Ten pairs in 30 random-matrix levels, with a repulsion that is offset near the Fermi level

A grain has 30 twofold levels at ε₁, …, ε₃₀ = 0, 0.5, 1.8, 2.3, 3.5, 4.9, 5.4, 6.5, 7.4, 8.7, 9.8, 10.1, 11.8, 13.3, 14.2, 15, 15.6, 16.9, 18.1, 19, 20.4, 21.3, 21.7, 22.4, 23.4, 25.2, 26, 27.1, 27.8, 29. With b_i† creating a pair in level i and n_i = b_i†b_i = 0 or 1, H = Σ 2ε_i n_i − Σ G_ij b_i†b_j, where G_ij = 0 if both i and j lie in 9…12, and −1 otherwise. Bound the lowest energy E of 20 electrons that are all paired (3.0×10⁷ states).

Bounds are rounded outwards (lower ones down, upper ones up). Gaps come from the printed numbers.

The best single filling of ten levels gives E ≤ 82 + 8 = 90. Second-order perturbation theory lowers that by 1²/5.6 + 1²/6.2 + 1²/7.2 + 1²/7.8 + … (196 terms) ≈ 7.918, to 82.082, which the bounds below show to be under E. ⟨H⟩ is linear in the positive matrix P_ij = ⟨b_i†b_j⟩ of trace 10, and a single pair's energies are ≥ 0.24, 1.42, 3.88, 5.10, …, so E ≥ 10·0.24 = 2.40. Yang's cap of 10·21/30 = 7 on P's eigenvalues gives E ≥ 7·0.24 + 3·1.42 ≥ 5.94.

Projected BCS gives E ≤ 86.439, a gain of 3.561 on the single filling, and gaps are shares of that. Minimizing ⟨H⟩ under more and more conditions that every state obeys (⪰ 0 marks a Gram matrix) gives lower bounds:
(1) P ⪰ 0, ⟨n_i⟩ ≤ 1 and Σ⟨n_i⟩ = 10 (465 moments, 0.3 s): E ≥ 75.870, gap 297%. This optimum has |P(9,10)| = 0.77, above √((1 − ⟨n₉⟩)(1 − ⟨n₁₀⟩)) = √((1 − 1.00)(1 − 0.60)), which (2) forbids.
(2) Holes, ⟨b_i b_j†⟩ ⪰ 0 (465 moments, 0.3 s): E ≥ 85.208, gap 35%.
(3) Positive density matrices for all 435 sets of two levels (900 moments, 2 s): E ≥ 85.208, no gain to these digits.
(4) ⟨n_i n_j⟩ ⪰ 0 and Σ_j ⟨n_i n_j⟩ = 10⟨n_i⟩ (900 moments, 2 s): E ≥ 85.280, gap 33%. This optimum violates (5), with the eigenvalue −0.029 at k = 11.
(5) The 60 matrices ⟨m b_i†b_j + (1 − m) b_j b_i†⟩ ⪰ 0, with m = n_k or 1 − n_k and i, j ≠ k (900 moments, 6 s): E ≥ 85.316, gap 32%.
At (5), dropping (2) gives 85.236, (3) gives 85.208 and (4) gives 85.316.

Some of the moments at some of these optima (uncertified), beside the trial states':
optimum | (1) | (2) | (4) | (5) | projected BCS
⟨n₁⟩ | 1.00 | 0.99 | 0.99 | 0.99 | 0.99
⟨n₇⟩ | 1.00 | 0.97 | 0.98 | 0.98 | 0.99
⟨n₈⟩ | 1.00 | 0.95 | 0.96 | 0.97 | 0.99
⟨n₉⟩ | 1.00 | 0.86 | 0.92 | 0.91 | 0.99
⟨n₁₀⟩ | 0.60 | 0.72 | 0.81 | 0.82 | 0.99
⟨n₁₁⟩ | 0.22 | 0.26 | 0.16 | 0.16 | 0.01
⟨n₁₂⟩ | 0.18 | 0.20 | 0.13 | 0.13 | 0.01
⟨n₁₃⟩ | 0.00 | 0.02 | 0.02 | 0.02 | 0.01
⟨n₁₄⟩ | 0.00 | 0.01 | 0.01 | 0.01 | 0.01
⟨n₃₀⟩ | 0.00 | 0.002 | 0.001 | 0.002 | 0.001
P(10,1) | −0.26 | −0.02 | −0.01 | −0.01 | 0.01
P(10,9) | 0.77 | 0.19 | 0.12 | 0.12 | 0.01
P(10,11) | 0.36 | 0.39 | 0.31 | 0.28 | −0.03
P(10,12) | 0.33 | 0.34 | 0.26 | 0.25 | −0.03
P(10,30) | 0.00 | −0.02 | −0.02 | −0.02 | −0.01
P's top eigenvalue | 2.89 | 1.60 | 1.37 | 1.37 | 1.13

In all, E is 85.316 to 86.439, with the lower bound from step (5), whose own certificate isn't printed. Other sectors are bounded by separate runs of step (5) and of the trial states. A single electron added to level 11 blocks it and brings ε = 9.8, for an energy of 95.852 to 96.364, while 10 pairs have 85.316 to 86.439 and 11 have 104.589 to 105.803. The first minus the mean of the other two, an odd–even difference, is −0.269 to 1.412, of undecided sign.